Which excitation classes a density-matrix bound needs: silirene (C₂H₄Si), (8e, 8o)

The model geometry is C2v, with these bond lengths in Å: C1–C2 1.34; each Si–C 1.82; C1–H1, C2–H2 1.09; Si–H3, Si–H4 1.49. Angles: H3–Si–C1 122°, H1–C1–Si 155°. Dihedrals: C2–Si–C1–H1 180°, H3–Si–C1–C2 about 104°. H is the Coulomb Hamiltonian of 8 electrons in the 8 natural orbitals of a ¹A₁ CASSCF/cc-pVDZ solution, with 11 inner orbitals (6 a₁, 2 b₁, 3 b₂) kept full. This finite model is defined by its integrals in double precision, and its lower bounds say nothing about the continuum.

Orbitals (C2v labels; main atomic weights):
1 (a₁): σ(C–C, Si–C); C 2p 50%, C 2s 36%
2 (a₁): σ(C–C, Si–C); C 2p 75%, Si 3p 13%
3 (b₂): mixed; Si 3p 41%, C 2p 39%
4 (b₁): mixed; C 2p 94%
5 (a₂): mixed; C 2p 99%
6 (b₂): mixed; Si 3p 52%, C 2p 36%
7 (a₁): σ*(Si–C); Si 3s 31%, C 2s 18%, Si 3p 18%, non-valence 12%
8 (b₂): σ*(C1–C2); C 2p 49%, C 2s 48%

The determinant Φ with occupations |22220000⟩ lies at −366.9112 hartree. E is H's lowest singlet eigenvalue, in millihartree (mEh) from there, and −E will be called the correlation energy. If operators are sorted by whether each index is filled or empty in Φ, which classes tighten the lower bound?

Energy bounds are rounded outwards (lower ones down, upper ones up). The gaps and percentages that follow come from the printed numbers.

⟨H⟩ is linear in the one- and two-electron density matrices (the moments), so its minimum under conditions that every state obeys is a lower bound, here certified in interval arithmetic. The minimizing moments are called the optimum. With annihilators a, occupations n = a†a and their total N, ⟨B†B⟩ ≥ 0 for any linear combination B of monomials aa (D), a†a† (Q) or a†a (G). For aaa (T1) or a†aa (T2), the three-electron terms cancel in ⟨B†B + BB†⟩ ≥ 0. The moments are spin-invariant, and obey the sum rules ⟨X(N − 8)⟩ = ⟨XS_z⟩ = 0 for X = 1 or a†a.

Full CI (480 ¹A₁ functions) gives a state Ψ with the leading weights |22220000⟩ 0.933, |22202000⟩ 0.019, |21120110⟩ 0.0085, |22020200⟩ 0.0063, |12211001⟩ 0.0053, |21211100⟩ 0.0047 and occupations 1.985, 1.972, 1.965, 1.941, 0.060, 0.035, 0.024, 0.019. Ψ proves E ≤ −101.557 and is numerically exact, so a lower bound's gap to that is its own slack. DQG gives E ≥ −111.27 in 0.2 s, a gap of 9.713 mEh, or 9.6% of the correlation energy.

Write o for an annihilator on the filled orbitals 1, 2, 3 and 4, and v for one on the empty 5, 6, 7 and 8. The column Φ has ⟨B†B⟩, or ⟨B†B + BB†⟩, in Φ for a monomial B on distinct spin orbitals. Moments are uncertified. Barring one class of monomials from the B of DQG gives:
class | monomials | Φ | E ≥ without it | factor on the gap
oo (D) | C(8,2) = 28 | 1 | −114.81 | ×1.36
ov (D) | 8×8 = 64 | 0 | −112.12 | ×1.09
vv (D) | C(8,2) = 28 | 0 | −114.83 | ×1.37
o†o† (Q) | C(8,2) = 28 | 0 | −115.00 | ×1.38
o†v† (Q) | 8×8 = 64 | 0 | −112.14 | ×1.09
v†v† (Q) | C(8,2) = 28 | 1 | −114.85 | ×1.37
o†o (G) | 8×8 = 64 | 0 | −188.5 | ×8.95
o†v (G) | 8×8 = 64 | 0 | −564 | ×47.6
v†o (G) | 8×8 = 64 | 1 | −563 | ×47.5
v†v (G) | 8×8 = 64 | 0 | −219.7 | ×12.2

Without vv, the optimum violates D, for example on orbitals 4, 5 [mixed] and 7 [σ*(Si–C)]. Take B₁ = a₄↓a₄↑, B₂ = a₅↓a₅↑ and B₃ = a₇↓a₇↑.
rounded mean of | Ψ | optimum
B₁†B₁ = n₄↑n₄↓ | 0.962 | 0.960
B₂†B₂ = n₅↑n₅↓ | 0.021 | 0.023
B₃†B₃ = n₇↑n₇↓ | 0.004 | 0.006
B₁†B₂ = a†₄↑a†₄↓a₅↓a₅↑ | −0.140 | −0.153
B₁†B₃ = a†₄↑a†₄↓a₇↓a₇↑ | −0.006 | −0.047
B₂†B₃ = a†₅↑a†₅↓a₇↓a₇↑ | 0.002 | −0.009
For B = B₁ + 4B₂ + 3B₃, the last column gives ⟨B†B⟩ = 0.960 + 16×0.023 + 9×0.006 − 8×0.153 − 6×0.047 − 24×0.009 = −0.340, against 0.226 in Ψ.

Without o†o†, the optimum violates Q, for example on orbitals 3, 4, 5 [mixed]. Take B₁ = a†₅↑a†₅↓, B₂ = a†₄↑a†₄↓ and B₃ = a†₃↑a†₃↓.
rounded mean of | Ψ | optimum
B₁†B₁ = (1−n₅↑)(1−n₅↓) = 1 − n₅↑ − n₅↓ + n₅↑n₅↓ | 0.961 | 0.959
B₂†B₂ = (1−n₄↑)(1−n₄↓) = 1 − n₄↑ − n₄↓ + n₄↑n₄↓ | 0.021 | 0.025
B₃†B₃ = (1−n₃↑)(1−n₃↓) = 1 − n₃↑ − n₃↓ + n₃↑n₃↓ | 0.010 | 0.010
B₁†B₂ = a₅↓a₅↑a†₄↑a†₄↓ = a†₄↑a†₄↓a₅↓a₅↑ | −0.140 | −0.154
B₁†B₃ = a₅↓a₅↑a†₃↑a†₃↓ = a†₃↑a†₃↓a₅↓a₅↑ | −0.024 | −0.071
B₂†B₃ = a₄↓a₄↑a†₃↑a†₃↓ = a†₃↑a†₃↓a₄↓a₄↑ | 0.004 | −0.010
For B = B₁ + 3B₂ + 3B₃, the last column gives ⟨B†B⟩ = 0.959 + 9×0.025 + 9×0.010 − 6×0.154 − 6×0.071 − 18×0.010 = −0.256, against 0.328 in Ψ.

Without o†v, the optimum violates G, for example on orbitals 3, 4, 5 [mixed] and 7 [σ*(Si–C)]. Take B₁ = a†₅↓a₄↓, B₂ = a†₄↑a₅↑ and B₃ = a†₃↑a₇↑.
rounded mean of | Ψ | optimum
B₁†B₁ = n₄↓(1−n₅↓) = n₄↓ − n₄↓n₅↓ | 0.968 | 0.913
B₂†B₂ = (1−n₄↑)n₅↑ = n₅↑ − n₄↑n₅↑ | 0.028 | 0.087
B₃†B₃ = (1−n₃↑)n₇↑ = n₇↑ − n₃↑n₇↑ | 0.006 | 0.080
B₁†B₂ = a†₄↓a₅↓a†₄↑a₅↑ = a†₄↑a†₄↓a₅↓a₅↑ | −0.140 | −0.280
B₁†B₃ = a†₄↓a₅↓a†₃↑a₇↑ = −a†₃↑a†₄↓a₇↑a₅↓ | 0.037 | 0.270
B₂†B₃ = a†₅↑a₄↑a†₃↑a₇↑ = −a†₃↑a†₅↑a₇↑a₄↑ | −0.010 | 0.000
For B = B₁ + 2B₂ − 2B₃, the last column gives ⟨B†B⟩ = 0.913 + 4×0.087 + 4×0.080 − 4×0.280 − 4×0.270 − 8×0.000 = −0.619, against 0.476 in Ψ.

Now add one three-index class to DQG. An eigenvalue is the least value of a condition's mean square over B with coefficients of norm 1, here at the DQG optimum (– if above −10⁻⁵).
class | monomials | Φ | eigenvalue | E ≥ | gap closed
ooo (T1) | C(8,3) = 56 | 1 | – | −111.27 | 0%
oov (T1) | C(8,2)×8 = 224 | 0 | −0.0053 | −108.54 | 28%
ovv (T1) | 8×C(8,2) = 224 | 0 | −0.0041 | −109.02 | 23%
vvv (T1) | C(8,3) = 56 | 1 | – | −111.27 | 0%
o†oo (T2) | 8×C(8,2) = 224 | 0 | −0.00021 | −111.27 | 0%
o†ov (T2) | 8×8×8 = 512 | 0 | −0.0056 | −108.82 | 25%
o†vv (T2) | 8×C(8,2) = 224 | 1 | – | −111.27 | 0%
v†oo (T2) | 8×C(8,2) = 224 | 1 | – | −111.27 | 0%
v†ov (T2) | 8×8×8 = 512 | 0 | −0.0042 | −108.36 | 30%
v†vv (T2) | 8×C(8,2) = 224 | 0 | −0.00014 | −111.27 | 0%

Within v†ov, the DQG optimum violates T2, for example on orbitals 3, 4, 5 [mixed] and 7 [σ*(Si–C)]. Take B₁ = a†₅↓a₅↑a₃↑ and B₂ = a†₇↓a₅↑a₄↑ (braces are anticommutators).
rounded mean of | Ψ | DQG
{B₁†, B₁} = n₃↑n₅↑(1−n₅↓) + (1−n₃↑)(1−n₅↑)n₅↓ = n₅↓ + n₃↑n₅↑ − n₃↑n₅↓ − n₅↑n₅↓ | 0.0094 | 0.0087
{B₂†, B₂} = n₄↑n₅↑(1−n₇↓) + (1−n₄↑)(1−n₅↑)n₇↓ | 0.0017 | 0.0007
{B₁†, B₂} = −[n₅↑ + (1−n₅↑)]a†₃↑a†₇↓a₅↓a₄↑ = −a†₃↑a†₇↓a₅↓a₄↑ | −0.0011 | −0.0037
In the last column the cross term's size exceeds the Cauchy–Schwarz limit √(0.0087×0.0007) = 0.0025. For B = B₁ + 2B₂, ⟨B†B + BB†⟩ = 0.0087 + 4×0.0007 − 4×0.0037 = −0.0033, against 0.0118 in Ψ. Alone, this 2×2 block gains next to nothing.

Two classes in the same B also bring their cross terms. The best six of the 21 pairs within T1 or T2:
pair | their separate shares | E ≥ | gap closed
o†oo with v†ov | 0% and 30% | −106.05 | 54%
o†ov with v†vv | 25% and 0% | −106.27 | 51%
o†ov with v†ov | 25% and 30% | −106.83 | 46%
oov with ovv | 28% and 23% | −106.84 | 46%
o†vv with v†ov | 0% and 30% | −106.85 | 46%
oov with vvv | 28% and 0% | −107.33 | 41%

Across o†oo and v†ov, the DQG optimum violates T2, for example on orbitals 3, 4, 5 [mixed] and 7 [σ*(Si–C)]. Take B₁ = a†₇↓a₅↓a₃↑ and B₂ = a†₃↓a₄↓a₃↑.
rounded mean of | Ψ | DQG
{B₁†, B₁} = n₃↑n₅↓(1−n₇↓) + (1−n₃↑)(1−n₅↓)n₇↓ = n₇↓ + n₃↑n₅↓ − n₃↑n₇↓ − n₅↓n₇↓ | 0.0323 | 0.0317
{B₂†, B₂} = n₃↑(1−n₃↓)n₄↓ + (1−n₃↑)n₃↓(1−n₄↓) | 0.0092 | 0.0022
{B₁†, B₂} = [n₃↑ + (1−n₃↑)]a†₃↓a†₅↓a₇↓a₄↓ = a†₃↓a†₅↓a₇↓a₄↓ | 0.0096 | 0.0117
In the last column the cross term's size exceeds the Cauchy–Schwarz limit √(0.0317×0.0022) = 0.0084. For B = B₁ − 2B₂, ⟨B†B + BB†⟩ = 0.0317 + 4×0.0022 − 4×0.0117 = −0.0063, against 0.0307 in Ψ. Alone, this 2×2 block gives E ≥ −111.24, closing 0.3% of the gap.

Across o†ov and v†vv, the DQG optimum violates T2, for example on orbitals 3, 4, 5, 6 [mixed] and 7 [σ*(Si–C)]. Take B₁ = a†₅↓a₇↓a₆↑, B₂ = a†₅↑a₇↑a₆↑, B₃ = a†₄↑a₆↑a₃↑ and B₄ = a†₄↓a₆↑a₃↓.
rounded mean of | Ψ | DQG
{B₁†, B₁} = (1−n₅↓)n₆↑n₇↓ + n₅↓(1−n₆↑)(1−n₇↓) = n₅↓ − n₅↓n₆↑ − n₅↓n₇↓ + n₆↑n₇↓ | 0.0318 | 0.0311
{B₂†, B₂} = (1−n₅↑)n₆↑n₇↑ + n₅↑(1−n₆↑)(1−n₇↑) | 0.0284 | 0.0280
{B₃†, B₃} = n₃↑(1−n₄↑)n₆↑ + (1−n₃↑)n₄↑(1−n₆↑) | 0.0080 | 0.0061
{B₄†, B₄} = n₃↓(1−n₄↓)n₆↑ + (1−n₃↓)n₄↓(1−n₆↑) | 0.0102 | 0.0059
{B₁†, B₂} = −[n₆↑ + (1−n₆↑)]a†₅↑a†₇↓a₇↑a₅↓ = −a†₅↑a†₇↓a₇↑a₅↓ | 0.0014 | 0.0023
{B₁†, B₃} = −[n₆↑ + (1−n₆↑)]a†₄↑a†₇↓a₅↓a₃↑ = −a†₄↑a†₇↓a₅↓a₃↑ | −0.0044 | −0.0076
{B₁†, B₄} = −[n₆↑ + (1−n₆↑)]a†₄↓a†₇↓a₅↓a₃↓ = −a†₄↓a†₇↓a₅↓a₃↓ | −0.0096 | −0.0117
{B₂†, B₃} = −[n₆↑ + (1−n₆↑)]a†₄↑a†₇↑a₅↑a₃↑ = −a†₄↑a†₇↑a₅↑a₃↑ | −0.0096 | −0.0117
{B₂†, B₄} = −[n₆↑ + (1−n₆↑)]a†₄↓a†₇↑a₅↑a₃↓ = −a†₄↓a†₇↑a₅↑a₃↓ | −0.0044 | −0.0076
{B₃†, B₄} = −[n₆↑ + (1−n₆↑)]a†₃↑a†₄↓a₄↑a₃↓ = −a†₃↑a†₄↓a₄↑a₃↓ | 0.0013 | −0.0002
For B = B₁ + B₂ + 2B₃ + 2B₄, the last column gives ⟨B†B + BB†⟩ = 0.0311 + 0.0280 + 4×0.0061 + 4×0.0059 + 2×0.0023 − 4×0.0076 − 4×0.0117 − 4×0.0117 − 4×0.0076 − 8×0.0002 = −0.0443, against 0.0342 in Ψ. Alone, this 4×4 block gives E ≥ −111.14, closing 1.3% of the gap.

From the best pair, classes are added according to the eigenvalue that they expose at the last optimum.
added | eigenvalue | spin-adapted operators | E ≥ | gap over −E | DQG gap closed | seconds
o†oo, v†ov | −0.0083 | 280 | −106.05 | 4.4% | 54% | 0.3
o†vv | −0.0026 | 368 | −104.38 | 2.8% | 71% | 0.4
o†ov | −0.0019 | 560 | −103.201 | 1.6% | 83% | 0.9
v†vv | −0.00039 | 648 | −102.542 | 0.97% | 90% | 1.4
v†oo | −0.00017 | 736 | −102.033 | 0.47% | 95% | 2.2
ooo, oov, ovv, vvv | not calculated | 960 | −102.033 | 0.47% | 95% | 2.0

With 29% of the operators, o†oo and v†ov bring 57% of what all of T1 and T2 bring.